Quantum energy of scalar vibrations on a three-dimensional net with coordination 2, 3 and 6 at T = 1/10

The infinite net has sites A, B, C and D in each cell (r₁,r₂,r₃). The bonds are A–B, A–D, A–D(0,0,−1), B–C, B–D(0,1,0), C–D, D–D(1,0,0) and their translates, where a bare letter means cell 0. Each site has one displacement u, with mass 4 on A and 1 on B, C, D. Bonds have energy ½κ(u − u′)², with κ = 1 on every bond. With ħ and Boltzmann's constant 1, bound W, the excess of the quantum over the classical mean energy per mode.

Bounds are rounded outwards (lower ones down, upper ones up), and the gaps between them come from the printed numbers.

W is the mean of g = T(y coth y − 1), y = 5√x, over the eigenvalues x = ω² of D, the matrix of force constants with each row divided by the mass of its site. As a sum of 2Tx/(x + ν²) over Matsubara frequencies ν, g(x) has derivatives of alternating sign. The absolute entries of D map the site weights (1, 1, 1, 4) to (3, 9, 7, 36), at most 9 times as much, so x ≤ 9.

Site A has three springs to mass 1, so Dᵢᵢ = 3/4 and (D²)ᵢᵢ = (3/4)² + 3×1/4 = 21/16.
Site B has one spring to mass 4 and two springs to mass 1, so Dᵢᵢ = 3 and (D²)ᵢᵢ = 3² + 1/4 + 2×1 = 45/4.
Site C has two springs to mass 1, so Dᵢᵢ = 2 and (D²)ᵢᵢ = 2² + 2×1 = 6.
Site D has two springs to mass 4 and four springs to mass 1, so Dᵢᵢ = 6 and (D²)ᵢᵢ = 6² + 2×1/4 + 4×1 = 81/2.

For k = 0, 1, …, the moments mₖ = ⟨xᵏ⟩ begin 1, 47/16, 945/64, 23447/256, 642209/1024, 18585287/4096. The means of (9 − x)xᵏ begin 97/16, 747/64, 10573/256, 201883/1024, 4534237/4096.

A Gauss, Radau or Lobatto rule replaces the spectrum by a few weighted nodes with the same moments up to order K, fixing none, one or both ends of x's range as nodes. The others are the roots of a polynomial that is orthogonal under the weight which vanishes at those ends. The rule integrates a Hermite interpolant of g, whose remainder has one sign, so rules with a node at 0 give lower bounds and the others upper bounds.
K = 1: Lobatto gives (97/144) g(0) + (47/144) g(9), so W ≥ 0.456.
   Gauss gives g(47/16), so W ≤ 0.757.
K = 2: Radau gives 0.4156 g(0) + 0.5844 g(945/188), so W ≥ 0.596.
   Radau gives 0.8569 g(747/388) + 0.1431 g(9) ≈ 0.5088 + 0.2003, so W ≤ 0.710.
K = 3: Lobatto gives 0.3071 g(0) + 0.60396 g(3.5385) + 0.08893 g(9) ≈ 0 + 0.5077 + 0.1245, so W ≥ 0.632.
   Gauss, from the roots of 6284x² − 49373x + 52246, gives 0.6857 g(1.260) + 0.3143 g(6.597) ≈ 0.3163 + 0.3722, so W ≤ 0.689.
K = 4: Radau, from the roots of 104492x² − 1003301x + 1785178, gives 0.2134 g(0) + 0.5651 g(2.359) + 0.2215 g(7.243) ≈ 0 + 0.377 + 0.276, so W ≥ 0.653.
   Radau, from the roots of 467572x² − 2921155x + 2438642, gives 0.5914 g(0.9925) + 0.35425 g(5.255) + 0.054326 g(9) ≈ 0.2355 + 0.3706 + 0.0761, so W ≤ 0.683.
K = 5: Lobatto, from the roots of x² − 8.0255x + 11.507, gives 0.16791 g(0) + 0.53473 g(1.8691) + 0.25961 g(6.1564) + 0.037754 g(9) ≈ 0 + 0.312 + 0.296 + 0.053, so W ≥ 0.661.
   Gauss, from the roots of 24375744x³ − 298718596x² + 924551779x − 537674666, gives 0.48404 g(0.7539) + 0.35903 g(3.799) + 0.15693 g(7.702) ≈ 0.162 + 0.314 + 0.202, so W ≤ 0.678.

Gaps are relative to the last row's midpoint, W ≈ 0.674, and some odd K are skipped.
K | W ≥ | W ≤ | gap/W
6 | 0.6678 | 0.6766 | 1.3%
7 | 0.6702 | 0.6756 | 0.80%
8 | 0.6722 | 0.6752 | 0.45%
10 | 0.6733 | 0.6745 | 0.18%
12 | 0.67409 | 0.67438 | 0.043%
14 | 0.67420 | 0.67433 | 0.019%
16 | 0.674238 | 0.674286 | 0.0071%
These rules and 16 exact moments took 0.2 s. The Wigner–Kirkwood series begins with about 2.448 − 20.51 + 302.9 − 5185 ≈ −4900, with growing terms. Over a range of T, K = 8 gives:
T | W ≥ | W ≤
2/5 | 0.437674 | 0.437677
1/5 | 0.58186 | 0.58218
1/10 | 0.6722 | 0.6752
1/20 | 0.7191 | 0.7250
1/40 | 0.7425 | 0.7500

Taking diagonal elements on C alone, with moments 1, 2, 6, 25, 521/4, 12543/16, …, bounds its kinetic energy per coordinate: 0.335262 ≤ ⟨p²/2m⟩ ≤ 0.335274, where classically it is 1/20.